The fourth light-hole miniband of a GaAs/AlGaAs superlattice with seven layers in 25 nm

At zero in-plane momentum, a light hole's envelope u(z) has H = −(d/dz) p (d/dz) + V, with p = (38.1/m) meV nm² for a relative mass m. These model layers repeat without end:

layer | material | d (nm) | V (meV) | m
1 | Al0.4Ga0.6As | 2 | 200 | 0.13
2 | GaAs | 4 | 0 | 0.09
3 | Al0.4Ga0.6As | 3 | 200 | 0.13
4 | GaAs | 5 | 0 | 0.09
5 | Al0.1Ga0.9As | 2.5 | 50 | 0.1
6 | Al0.4Ga0.6As | 2.5 | 200 | 0.13
7 | GaAs | 6 | 0 | 0.09

Enclose miniband 4 for all Bloch vectors, in meV.

All bounds are rounded outwards (lower ones down, upper ones up). Widths, gaps and percentages come from the printed bounds.

A free (Neumann) cut lets u jump, so it can only lower the levels. A hard (Dirichlet) one forces u = 0, and can only raise them. Neither leaves any dependence on the Bloch vector. Cutting all seven interfaces leaves boxes with levels V + p(jπ/d)², from j = 0 if free and j = 1 if hard. Here p ≈ 293.08, 423.3, 293.08, 423.3, 381.0, 293.08, 423.3 and pπ²/d² ≈ 723.1, 261.1, 321.4, 167.1, 601.7, 462.8, 116.1. Rounded outwards, the free levels start 0, 0, 0, 50, 116 and the hard ones 117, 168, 262, 465, 522.

Cutting through the middles of layers 1, 3 and 6 leaves three wells.

between layers | lowest free levels ≥ | lowest hard levels ≤
1 and 3 | 57.1, 225.8 | 95.8, 393.7
3 and 6 | 40.1, 135.0, 252.4 | 48.7, 179.4, 367.2
6 and 1 | 36.2, 149.0 | 57.8, 235.7

Sorted, these put miniband 4 in [135.0, 179.4] and miniband 5 above 149.0, which doesn't separate them.

Each level is certified by a count. A layer's solution with end values u and w gives ⟨H − E⟩ = a(u² + w²) − 2buw, where q = √(|E − V|/p), a = pq cot qd and b = pq/sin qd (hyperbolic if E < V). Adding these forms gives an exact Schur complement, a cyclic matrix in which neighbouring interfaces couple by −b (the last by +b if u is antiperiodic). So the levels below E number Σ ⌊qd/π⌋, over layers with E > V, plus that matrix's negative pivots (Wittrick–Williams).

By Floquet theory the bottom of miniband 4 is the fourth antiperiodic level. At E = 147.3, with p and q unrounded in the later columns:

layer | E − V | q | qd | a | b
1 | −52.7 | 0.4240 | 0.848 | 180.09 | 130.34
2 | 147.3 | 0.5899 | 2.360 | −251.37 | 354.32
3 | −52.7 | 0.4240 | 1.272 | 145.46 | 75.59
4 | 147.3 | 0.5899 | 2.949 | −1283.09 | 1307.16
5 | 97.3 | 0.5054 | 1.263 | 61.13 | 202.01
6 | −52.7 | 0.4240 | 1.060 | 158.17 | 97.85
7 | 147.3 | 0.5899 | 3.539 | 594.51 | −644.82

From the interface before layer 1, the diagonal is 774.60, −71.28, −105.91, −1137.63, −1221.96, 219.30, 752.68 and the corner entry −644.82. These rounded entries have pivots 775, −93.2, 1241, −1142, 274, 70.3, 1.1, of the same signs as the exact ones, so the count is 1 + 2 = 3 and the bottom is above 147.3.

The top of miniband 4 is the fourth periodic level. At E = 152.8:

layer | E − V | q | qd | a | b
1 | −47.2 | 0.4013 | 0.803 | 176.73 | 131.91
2 | 152.8 | 0.6008 | 2.403 | −279.41 | 377.83
3 | −47.2 | 0.4013 | 1.204 | 140.88 | 77.55
4 | 152.8 | 0.6008 | 3.004 | −1835.88 | 1853.42
5 | 102.8 | 0.5194 | 1.299 | 55.24 | 205.47
6 | −47.2 | 0.4013 | 1.003 | 154.15 | 99.65
7 | 152.8 | 0.6008 | 3.605 | 509.33 | −569.30

From the interface before layer 1, the diagonal is 686.06, −102.68, −138.53, −1695.00, −1780.64, 209.39, 663.48 and the corner entry 569.30. These rounded entries have pivots 686, −128, 976, −1701, 239, 32.5, −0.89, of the same signs as the exact ones, so the count is 1 + 3 = 4 and the top is below 152.8.

Bisecting on the same count gives the levels for each choice of cut:

cut at | bottom ≥ | top ≤ | excess over the last row's width | time
every interface | 50 | 465 | 7529% | –
every barrier | 135.0 | 179.4 | 716% | 0.7 s
middle of layer 1 only | 145.09 | 153.00 | 45% | 0.1 s on average
middle of layer 2 only | 77 | 181 | 1812% | –
middle of layer 3 only | 142.4 | 157.2 | 172% | –
middle of layer 4 only | 78 | 183 | 1830% | –
middle of layer 5 only | 138.8 | 179.5 | 648% | –
middle of layer 6 only | 142.4 | 166.2 | 338% | –
middle of layer 7 only | 79 | 182 | 1793% | –
no cut | 147.34 | 152.78 | – | 87 ms

The free cut in layer 3 loses about 4.9 at the bottom. Adding γu² just after it and subtracting γu² just before it changes nothing in the uncut crystal, but makes the bound 145.94 at γ = 62, 147.33 at γ = 120 and 115.80 at γ = 250 meV nm. These γ are chosen from the uncut crystal's edge state, as about half, once and twice its p(du/dz)/u ≈ 125 there.

With no cut, the bottom is also at most 147.35 and the top at least 152.77, so the width lies in [5.42, 5.44]. Miniband 3 ends in [76.65, 76.66], so the gap below lies in [70.68, 70.70]. Miniband 5 starts in [182.46, 182.47], so the gap above lies in [29.68, 29.70].